A one-dimensional cluster ABCD with contact forces

The real line holds one particle A of mass 4, one particle B of mass 1, one particle C of mass 1 and one particle D of mass 1. H = Σpᵢ²/2mᵢ + Σgᵢⱼδ(xᵢ − xⱼ) over six pairs (ħ = 1), where g(AB) = −3, g(AC) = −1, g(AD) = −3, g(BC) = −1, g(BD) = 1 and g(CD) = −2. Is ABCD stable, and where is the bottom E of its spectrum?

Decimal bounds, including those on the margin of stability, are rounded outwards (lower ones down, upper ones up). Percentages come from the printed bounds.

A pair of reduced mass μ has the cusp exp(−κ|x|), with κ = −μg: κ(AB) = 3 × 4/5 = 12/5, κ(AC) = 1 × 4/5 = 4/5, κ(AD) = 3 × 4/5 = 12/5, κ(BC) = 1 × 1/2 = 1/2, κ(BD) = −1 × 1/2 = −1/2 and κ(CD) = 2 × 1/2 = 1. So AB is bound at −½ × 12/5 × 3 = −18/5, AC is bound at −½ × 4/5 × 1 = −2/5, AD is bound at −½ × 12/5 × 3 = −18/5, BC is bound at −½ × 1/2 × 1 = −1/4 and CD is bound at −½ × 1 × 2 = −1.

Hall–Post: the internal kinetic energy is the sum of the pairs' relative ones with weights (mᵢ + mⱼ)/7, and each weight divides that pair's energy. Dropping the BD repulsion leaves E ≥ −(18/5)/(5/7) − (2/5)/(5/7) − (18/5)/(5/7) − (1/4)/(2/7) − 1/(2/7) = −3003/200 = −15.0150.

Barta: E is at least the least Hψ/ψ of any positive ψ. The product ψ of the six cusps cancels every δ, and decays in each gap at the rate a = Σκ of the pairs spanning it. With vᵢ = −∂ᵢ ln ψ/mᵢ, the twelve orderings up to reflection have
ordering | a | v | Hψ/ψ = −Σ½mv² | probability
ABCD | 28/5, 16/5, 29/10 | −7/5, 12/5, 3/10, 29/10 | −221/20 | 0.0567
ABDC | 28/5, 16/5, 23/10 | −7/5, 12/5, 9/10, 23/10 | −197/20 | 0.0714
ACBD | 28/5, 63/10, 29/10 | −7/5, −7/10, 17/5, 29/10 | −283/20 | 0.0288
ACDB | 28/5, 63/10, 12/5 | −7/5, −7/10, 39/10, 12/5 | −293/20 | 0.0348
ADBC | 28/5, 37/10, 23/10 | −7/5, 19/10, 7/5, 23/10 | −187/20 | 0.0618
ADCB | 28/5, 37/10, 12/5 | −7/5, 19/10, 13/10, 12/5 | −189/20 | 0.0592
BACD | 12/5, 16/5, 29/10 | −12/5, −1/5, 3/10, 29/10 | −721/100 | 0.1322
BADC | 12/5, 16/5, 23/10 | −12/5, −1/5, 9/10, 23/10 | −601/100 | 0.1667
BCAD | 12/5, 37/10, 29/10 | −12/5, −13/10, 1/5, 29/10 | −801/100 | 0.1143
BDAC | 12/5, 63/10, 23/10 | −12/5, −39/10, 1, 23/10 | −1513/100 | 0.0847
CABD | 23/10, 63/10, 29/10 | −23/10, −1, 17/5, 29/10 | −1463/100 | 0.0701
CBAD | 23/10, 37/10, 29/10 | −23/10, −7/5, 1/5, 29/10 | −791/100 | 0.1193
The least value, in BDAC, proves E ≥ −1513/100 = −15.1300. The probabilities go as 1/Πa, and averaging with their unrounded values gives E ≤ −9.5050.

The v need not be a gradient. Squaring ∂ᵢ + mᵢvᵢ proves E ≥ −max Σ½mv² whenever the separation speeds of two neighbours, before and after their exchange, add up to at least −2g: 6 for AB, 2 for AC, 6 for AD, 2 for BC, −2 for BD and 4 for CD. The optimum rounds to this, with v reversed and negated in mirror images.
ordering | v | Σ½mv²
ABCD | −1.35, 1.92, 0.63, 2.87 | 9.8051
ABDC | −1.39, 2.16, 0.81, 2.57 | 9.8275
ACBD | −1.2, −0.39, 2.9, 2.31 | 9.8291
ACDB | −1.17, −0.43, 3.26, 1.85 | 9.8553
ADBC | −1.42, 1.92, 1.27, 2.52 | 9.85765
ADCB | −1.43, 1.45, 1.76, 2.51 | 9.8399
BACD | −2.92, −0.19, 0.42, 3.29 | 9.83565
BADC | −2.86, −0.41, 1.69, 2.82 | 9.83025
BCAD | −2.69, −1.23, 0.16, 3.28 | 9.8049
BDAC | −1.85, −3.15, 0.75, 2.01 | 9.81755
CABD | −1.97, −0.78, 2.91, 2.21 | 9.83335
CBAD | −2.49, −1.95, 0.36, 3.02 | 9.8207
In BADC, for instance, BA has 2.45 + 3.55 = 6 with ABDC, AD has 2.1 + 3.9 = 6 with BDAC and DC has 1.13 + 2.87 = 4 with BACD. Hence E ≥ −9.85765.

For an upper bound, let the rate in a gap depend freely on the two groups that it separates: a = 5.6 for A–BCD, 2.6 for B–ACD, 2.4 for C–ABD, 3 for D–ABC, 3.6 for AB–CD, 5.8 for AC–BD and 4 for AD–BC.
ordering | probability | v | Σ½mv² | contacts Σga
ABCD | 0.0563 | −1.4, 2, 0.6, 3 | 10.60 | −16.8 − 3.6 − 6 = −26.4
ABDC | 0.0704 | −1.4, 2, 1.2, 2.4 | 9.520 | −16.8 + 3.6 − 4.8 = −18
ACBD | 0.0350 | −1.4, −0.2, 2.8, 3 | 12.36 | −5.6 − 5.8 + 3 = −8.4
ACDB | 0.0403 | −1.4, −0.2, 3.2, 2.6 | 12.44 | −5.6 − 11.6 + 2.6 = −14.6
ADBC | 0.0634 | −1.4, 1.6, 1.6, 2.4 | 9.360 | −16.8 + 4 − 2.4 = −15.2
ADCB | 0.0585 | −1.4, 1.6, 1.4, 2.6 | 9.560 | −16.8 − 8 − 2.6 = −27.4
BACD | 0.1213 | −2.6, −0.25, 0.6, 3 | 8.185 | −7.8 − 3.6 − 6 = −17.4
BADC | 0.1516 | −2.6, −0.25, 1.2, 2.4 | 7.105 | −7.8 − 10.8 − 4.8 = −23.4
BCAD | 0.1092 | −2.6, −1.4, 0.25, 3 | 8.985 | −2.6 − 4 − 9 = −15.6
BDAC | 0.0941 | −2.6, −3.2, 0.85, 2.4 | 12.83 | 2.6 − 17.4 − 2.4 = −17.2
CABD | 0.0816 | −2.4, −0.85, 2.8, 3 | 12.75 | −2.4 − 17.4 + 3 = −16.8
CBAD | 0.1183 | −2.4, −1.6, 0.25, 3 | 8.785 | −2.4 − 12 − 9 = −23.4
The unrounded entries give E ≤ −9.6315, and sums of 3, 8 and 24 such functions give −9.6506, −9.6898 and −9.7089 (1.3 s).

Against E ≤ −9.7089, relative gaps are 55% for Hall–Post, 56% for Barta and 1.2% for the unrounded v, whose bound is −9.8277 (30 ms). Dropping the BD repulsion lowers that to −11.059. Uncertified, the optimum's multipliers (and the trial state) give probability 0.128 (0.144) to BADC, 0.112 (0.119) to CBAD and 0.110 (0.115) to BACD, the trial state's three likeliest orderings, while ⟨δ⟩ is 2.37 (2.37) for AB, 1.66 (1.70) for AC, 2.51 (2.48) for AD, 1.27 (1.28) for BC, 1.06 (1.15) for BD and 1.57 (1.55) for CD.

The same bound on the fragments gives thresholds of at least −6.2500 for C + ABD, at least −6.1819 for B + ACD, at least −4.8696 for D + ABC, −23/5 for AB + CD, −77/20 for AD + BC, at least −1.1183 for A + BCD and −2/5 for AC + BD. So ABCD is stable, by at least 3.4589, or about 36% of |E|.